Rotational levels of ³¹P⁷⁹Br up to J = 80

For the ³Σ⁻ state of ³¹P⁷⁹Br, with electron spin ignored, let ρ = r/(2.195 Å) > 0 be the scaled bond length and z = 1 − 1/ρ. At rotational quantum number J, in cm⁻¹,

H_J = 0.1573(−d²/dρ² + J(J + 1)/ρ²) + V, V = 290500z² − 367000z³ − 198000z⁴ − 899000z⁵ + 15000000z⁶.

The constant B = 0.1573 belongs to the reduced mass 22.244 u. V was fitted to CCSD(T)/def2-TZVPP energies from 1.98 to 2.52 Å (rms error 1 cm⁻¹ about its unrounded minimum) and made to keep a single well outside that range; the rounded numbers define H_J.

Bound the lowest eigenvalue E(J) for J ≤ 80, and the rotational constant B₀ = 0.1573⟨1/ρ²⟩ of the J = 0 state. All claims are about this model, not about experiment.

Bounds, including the coefficients of linear ones, the range of B₀'s percentage change and any figure marked "at least", are rounded outwards (lower ones down, upper ones up). Gaps and percentages come from the printed numbers.

By Sturm's theorem V ≥ 225500z² for all z < 1. The right side is Kratzer's potential, 225500/ρ² − 451000/ρ + 225500. Its 1/ρ² term joins the centrifugal one, leaving a Coulomb problem at any J. With g = 225500/0.1573 = 1433566.43 and n = ½ + √(g + (J + ½)²),

E(J) ≥ 225500·(1 − g/n²).

At J = 0, n = 1197.816451 and E ≥ 188.2; at J = 80, n = 1200.519451 and E ≥ 1201.7. The curve 225000z², also under V and with its own g = 1430387.79, gives a lower bound β on the next level when n is raised by 1.

Trial functions ρ^p exp(−bρ) have rational moments. For J = 0 take p = 1357.95 and b = 1356, so that (2715.9 − k)⟨zᵏ⁺¹⟩ = (3.9 − 2k)⟨zᵏ⟩ + k⟨zᵏ⁻¹⟩ and ⟨z⟩ = 0.00144, ⟨z²⟩ = 0.000369343, ⟨z³⟩ = 1.04×10⁻⁶, ⟨z⁴⟩ = 4.08×10⁻⁷, ⟨z⁵⟩ = 9.25×10⁻¹⁰ and ⟨z⁶⟩ = 7.50×10⁻¹⁰. The kinetic energy is 0.1573·1356²/2714.9 = 106.535 and ⟨V⟩ = 107.294 − 0.383 − 0.081 − 0.001 + 0.011. The sum ε, rounded up below, is an upper bound, and with the variance σ² Temple's lower bound is ε − σ²/(β − ε).

J | Kratzer's bound | p | b | ε | σ² | β | Temple's bound
0 | 188.2 | 1357.95 | 1356 | 213.38 | 41.1 | 563.3 | 213.25
20 | 254.2 | 1357.3 | 1355 | 279.27 | 41.2 | 629.1 | 279.14
40 | 445.6 | 1356.16 | 1353 | 470.48 | 41.1 | 820 | 470.35
60 | 761.7 | 1354.65 | 1350 | 786.51 | 41.1 | 1135.4 | 786.38
80 | 1201.7 | 1350.7 | 1344 | 1226.54 | 41.3 | 1574.2 | 1226.41

At J = 80 the gap between the bounds, relative to the rotational energy 1013, is 2.5% with Kratzer's curve (200 ms) and 0.013% with Temple's (60 ms, given β). Mixing in the powers ρ^(p−2) to ρ^(p+2) gives [1226.505464, 1226.505511], or 4.6×10⁻⁶% (3 ms, given β, p and b), and with ρ^(p−4) to ρ^(p+4) the gap is 9.9×10⁻⁸% (5 ms). Those nine functions give 213.343739 ≤ E(0) ≤ 213.343740, 279.229028 ≤ E(20) ≤ 279.229029, 470.439338 ≤ E(40) ≤ 470.439339, 786.474542 ≤ E(60) ≤ 786.474543 and 1226.505503 ≤ E(80) ≤ 1226.505504.

H_J is linear in λ = J(J + 1), so E is a minimum of linear functions and concave in λ. It lies above the chord from λ = 0 to 6480, and below the line given by the J = 0 trial function, whose ⟨1/ρ²⟩ is 2712²/(2715.9·2714.9). For all 81 values of J at once,

213.343 + 0.156352λ ≤ E(J) ≤ 213.38 + 0.156907λ.

At J = 40 (λ = 1640) this reads 469.76028 ≤ E ≤ 470.70748. The chord loses 0.68 there, against 25 for Kratzer's curve.

B₀ is the slope at λ = 0, so it lies between the slopes of the chords on either side. The operator is just as well defined for the unphysical λ = ±¼. Thirteen functions give E ≥ 213.3045126169 at λ = −¼, E ≤ 213.3437390159 at 0 and E ≥ 213.3829654040 at ¼, so 0.156905552 ≤ B₀ ≤ 0.156905596. Zero-point motion thus changes the rotational constant of ³¹P⁷⁹Br by −0.2508% to −0.2507%. Dunham's first-order estimate, with ω = 2√(0.1573·290500) and a₁ = −367000/290500 − 2, is B + 3B²(1 + a₁)/ω = 0.15690703, too high by at least 1.4×10⁻⁶.

Concavity also makes the rigid rotor E(0) + B₀λ an upper bound. Its certified excess, beside the usual centrifugal estimate (0.1573²/290500)λ², is:

J | excess | estimate
20 | [0.015041, 0.015063] | 0.0150248
40 | [0.229505, 0.229580] | 0.229086
60 | [1.14351, 1.14368] | 1.14097
80 | [3.58621, 3.58650] | 3.57653

At J = 80 the estimate is too low by at least 0.0096.

Gaps and ratios use the printed bounds unless stated. Intermediate decimals and uncertified values are each rounded from full precision.